Eleven strictly correlated electrons in a dome-shaped cloud with a Gaussian core

In continuous three-dimensional space, eleven electrons have a density ρ that is the sum of a part ∝ exp(−r²), holding 6, and a part ∝ √(1 − r²/100) for r < 10, holding 5. Pairs at distance d repel with w = 1/d. V is the least mean repulsion of any plan, a joint distribution of the 11 positions with density ρ.

Bounds on V are rounded outwards (lower ones down, upper ones up), and percentages come from the printed numbers unless stated otherwise. Each ⟨1/r⟩_k is rounded up.

A simple plan puts electron k in the k-th concentric shell of unit charge, in a random direction. By Newton's theorem it sees the inner ones as central charges, so V ≤ Σ(k − 1)⟨1/r⟩_k ≤ 1·1.30 + 2·1.02 + 3·0.843 + 4·0.702 + 5·0.551 + 6·0.277 + 7·0.174 + 8·0.142 + 9·0.124 + 10·0.109 ≤ 17.7.

Upper bounds. The mean number N(r) within r is 1, 2, … at r = 0.658, 0.884, 1.09, 1.30, 1.58, 2.27, 5.04, 6.49, 7.61, 8.64. Cut ρ into 2200 thin shells of equal weight, deal them into 200 equally likely configurations, optimize each one's angles and rotate it at random. Placing electrons at N(r) = t, 1 + t, 2 + t, … for 0 < t < 1 gives V ≤ 14.9506, the zigzag t, 2 − t, 2 + t, 4 − t, 4 + t, … gives 14.8820, and annealing the deal gives 14.8740 (6 s).

Lower bounds. Suppose w ≥ g = u(r) + u(r′) + Σ_{l≤L} K_l(r, r′) P_l(cos θ) at all radii and mutual angles θ, where each kernel K_l is positive semidefinite. Summed over all pairs and self-pairs, its term is a sum of squared multipole moments, which average at least those of ρ (zero for l > 0). So V ≥ 10∫ρu + ½∬ρρK₀ − ½Σ∫ρK_l(r, r). A semidefinite program finds g in 20 radial splines, and interval arithmetic checks it everywhere, lowering it slightly where needed. Gaps to the best plan are relative to its repulsion:
L | unknowns | V ≥ | gap | time | g at r = r′ = 1.8
0 | 210 | 12.0846 | 19% | 4 s | 0.278
1 | 420 | 14.6451 | 1.5% | 5 s | 0.383 + 0.128 cos θ
2 | 630 | 14.8573 | 0.11% | 7 s | 0.408 + 0.167 cos θ + 0.036 P₂
3 | 840 | 14.8597 | 0.096% | 8 s | 0.409 + 0.170 cos θ + 0.038 P₂ + 0.001 P₃
4 | 1050 | 14.8598 | 0.095% | 6 s | 0.409 + 0.169 cos θ + 0.038 P₂ + 0.001 P₃ + 0.001 P₄

So 14.8598 ≤ V ≤ 14.8740. What follows is uncertified. In the best plan, multipole fluctuations account for 4% of the unrounded gap (l = 0), 12% (l = 1), 20% (l = 2) and 6% (l = 3). The rest is any other l, w − g on the plan's pairs, and discretization.

The bound's derivative approximates the Kantorovich potential v = δV/δρ; a trap −v would balance the repulsion. The last three columns are averages over the best plan, for an electron at r and for the count within r:
r | N(r) | ρ | v − v(9.6) | r² × outward force | distance to nearest neighbour | count's variance
0.36 | 0.20 | 0.95 | 4.48 | 0.15 | 1.2 | 0.16
0.54 | 0.60 | 0.81 | 4.25 | 0.41 | 1.2 | 0.24
0.82 | 1.69 | 0.55 | 3.82 | 1.10 | 1.2 | 0.22
1 | 2.57 | 0.40 | 3.53 | 1.63 | 1.3 | 0.73
1.3 | 4.00 | 0.20 | 3.06 | 2.47 | 1.3 | 0.08
1.6 | 5.06 | 0.085 | 2.66 | 3.17 | 1.6 | 0.66
2.4 | 6.06 | 0.0054 | 1.87 | 4.49 | 2.2 | 0.06
5.3 | 7.15 | 0.0017 | 0.627 | 6.56 | 4.7 | 0.16
6.8 | 8.26 | 0.0015 | 0.338 | 7.38 | 5.8 | 0.19
7.9 | 9.28 | 0.0012 | 0.183 | 7.83 | 6.8 | 0.49
9.1 | 10.43 | 0.00084 | 0.0483 | 8.23 | 8.1 | 0.57
9.6 | 10.82 | 0.00057 | 0 | 8.37 | 8.5 | 0.15

How closely the rounded series for g follow w at r = r′ = 1.8 (rounded and not yet lowered, they can slightly exceed it):
θ | w | L = 1 | L = 2 | L = 4
15° | 2.128 | 0.507 | 0.602 | 0.608
30° | 1.073 | 0.494 | 0.575 | 0.579
45° | 0.726 | 0.474 | 0.535 | 0.537
60° | 0.556 | 0.447 | 0.487 | 0.488
75° | 0.456 | 0.416 | 0.437 | 0.437
90° | 0.393 | 0.383 | 0.390 | 0.390
105° | 0.350 | 0.350 | 0.350 | 0.351
120° | 0.321 | 0.319 | 0.320 | 0.320
150° | 0.288 | 0.272 | 0.286 | 0.286
180° | 0.278 | 0.255 | 0.277 | 0.278

Each program's dual is a relaxed pair distribution. In any plan 11 + 2⟨Σ_{i<j} P_l(cos θ)⟩ is a mean square, but these distributions need to keep it nonnegative only for l ≤ L:
l | L = 1 | L = 2 | L = 4 | plan
1 | 0.1 | 0.2 | 0.2 | 0.1
2 | −37 | 0.2 | 0.3 | 0.3
3 | 24 | −14 | 2.2 | 7
4 | 41 | 43 | 38 | 42
5 | −2.1 | −8 | −3 | 3
6 | −5 | 25 | 19 | 15

Some of the plan's configurations, as radii and angles from the outermost, with their repulsion before rounding:
8.4 at 0°, 8.4 at 124°, 7.4 at 118°, 6.1 at 93°, 3.9 at 86°, 1.4 at 63°, 1.3 at 27°, 1.3 at 152°, 1.2 at 116°, 0.89 at 95°, 0.29 at 79°: repulsion 14.9
9.5 at 0°, 7.8 at 126°, 7.2 at 122°, 6.2 at 99°, 3.5 at 82°, 1.6 at 54°, 1.6 at 43°, 1.1 at 137°, 1.1 at 126°, 0.80 at 101°, 0.42 at 52°: repulsion 14.9
9.8 at 0°, 8.3 at 124°, 6.9 at 118°, 6.5 at 116°, 2.3 at 76°, 2.2 at 69°, 1.9 at 47°, 0.97 at 137°, 0.89 at 115°, 0.85 at 107°, 0.51 at 25°: repulsion 15.0
8.7 at 0°, 8.3 at 129°, 6.6 at 117°, 5.5 at 94°, 4.7 at 90°, 1.7 at 63°, 1.4 at 31°, 1.2 at 152°, 1.0 at 118°, 0.70 at 88°, 0.57 at 75°: repulsion 14.8
8.6 at 0°, 8.2 at 131°, 6.4 at 116°, 5.3 at 92°, 5.2 at 91°, 1.7 at 64°, 1.3 at 30°, 1.2 at 155°, 0.99 at 117°, 0.66 at 83°, 0.63 at 81°: repulsion 14.8